Jaynes–Cummings–Hubbard model on the face-centred cubic lattice at filling 1/2

Each site of the infinite face-centred cubic lattice holds any number of photons a, and one two-level atom with lowering operator σ, so that n = a†a + σ†σ counts excitations. A site has 12 neighbours.
H = −Σ_⟨ij⟩ K_ij + Σ u_i, with K_ij = a_i†a_j + h.c. and u = −100(a†σ + σ†a).
Bound e, the lowest energy per site at mean density ⟨n⟩ = 1/2.

Bounds and percentage ranges are rounded outwards (lower ends down, upper ends up). Gaps and other percentages come from the printed numbers.

Anderson's bound writes H as a sum of overlapping cluster Hamiltonians h, each at least its lowest level. A chemical potential handles the density: replacing u by v = u + 100n shifts e by 50. Each h conserves N = Σ n, so small N can be diagonalized (levels at or near the minimum are rounded down, to certified floors). For the tail of large N, h is bounded by a sum of one-site floors, since ±K_ij ≤ n_i + n_j, and a tangent to the lower polariton, −100√n, gives u ≥ −56 − (625/14)n.
A bond has h = −K₁₂ + (1/12)(v₁ + v₂). On |σ, σ⟩, |a, σ⟩, |a, a⟩, |aσ, 0⟩, |a², 0⟩ (symmetrized) it is [50/3, −(25/3)√2, 0, 0, 0; −(25/3)√2, 50/3, −(25/3)√2, −1, 0; 0, −(25/3)√2, 50/3, 0, −2; 0, −1, 0, 50/3, −(25/3)√2; 0, 0, −2, −(25/3)√2, 50/3]. For N = 0…2 the lowest levels are 0, −0.515, −0.287. For whole n the floor is (607/168)n − 14/3 ≥ 3n − 14/3 on each end, so h ≥ 3N − 28/3, which is at least −0.3334 from N = 3 on. So e ≥ −50 + 6 × (−0.515) ≥ −53.090.

Trial states bound e from above. The best Gutzwiller product of one-site states that was found has probabilities P(0), P(1), … ≈ 0.505, 0.491, 0.004, <0.001, … with |⟨a⟩| = 0.42 and |⟨σ⟩| = 0.37. From its unrounded amplitudes, on-site energy −49.698 and hopping −2.078 give e ≤ −51.776. Products of clusters of 2 sites, holding 1/12 of the bonds, give −51.779. Those of 3 sites, holding 1/6 of the bonds, give −51.783. Those of 4 sites, holding 1/4 of the bonds, give −51.786.

In the table, a cluster's bonds first have equal weights within a class, each with its share of its ends. Then each u, n and bond gets its own weight. The chemical potential is optimized for every entry. Sectors up to the listed N are certified one by one, on symmetric states, which hold the lowest level by Perron–Frobenius. A star is all the bonds at one site. A 4-clique is four mutually bonded sites, and also counts as two triangles on one bond. An asterisk means that the tail's floor is reached, so a higher N could do better. Gaps from the reweighted bounds to −51.786 are relative to T = 2.09, the size of the hopping energy in the cluster product.
clusters | sites | N ≤ | states in the largest sector | e ≥ (equal) | e ≥ (reweighted) | gap | seconds
bonds | 2 | 18 | 37 | −53.090 | −53.090 | 62% | 0.08
pairs of adjacent bonds | 3 | 5 | 56 | −52.391 | −52.391 | 29% | 0.2
triangles | 3 | 5 | 22 | −52.322 | −52.322 | 26% | 0.03
4-cliques | 4 | 6 | 48 | −52.313 | −52.313 | 25% | 0.1
two triangles on one bond | 4, 4, 4 | 6 | 192 | −52.321 | −52.314* | 25% | 0.8
stars | 13 | 22 | 249422 | −57.543* | −51.951* | 7.9% | 190

For the stars, leaving the weights of n or of u unoptimized gives −55.521 or −54.268. With all weights free, also making equivalent sites agree on every P(n) up to n = 4 gives −51.946. Thus −51.946 ≤ e ≤ −51.786, and the Gutzwiller bound is too high by 0.47% to 8.2% of T.

With the hopping scaled by s, using reweighted 4-cliques:
s | e ≥ | Gutzwiller e ≤
1/4 | −50.521 | −50.390
1/2 | −51.082 | −50.815
3/4 | −51.680 | −51.276
5/4 | −52.979 | −52.316
3/2 | −53.674 | −52.897
2 | −55.147 | −54.179
As e is concave in s, the true hopping energy at s = 1 is at least (−55.147 + 51.786)/1 = −3.361 and at most (−51.786 + 50.521)/0.75 < −1.686.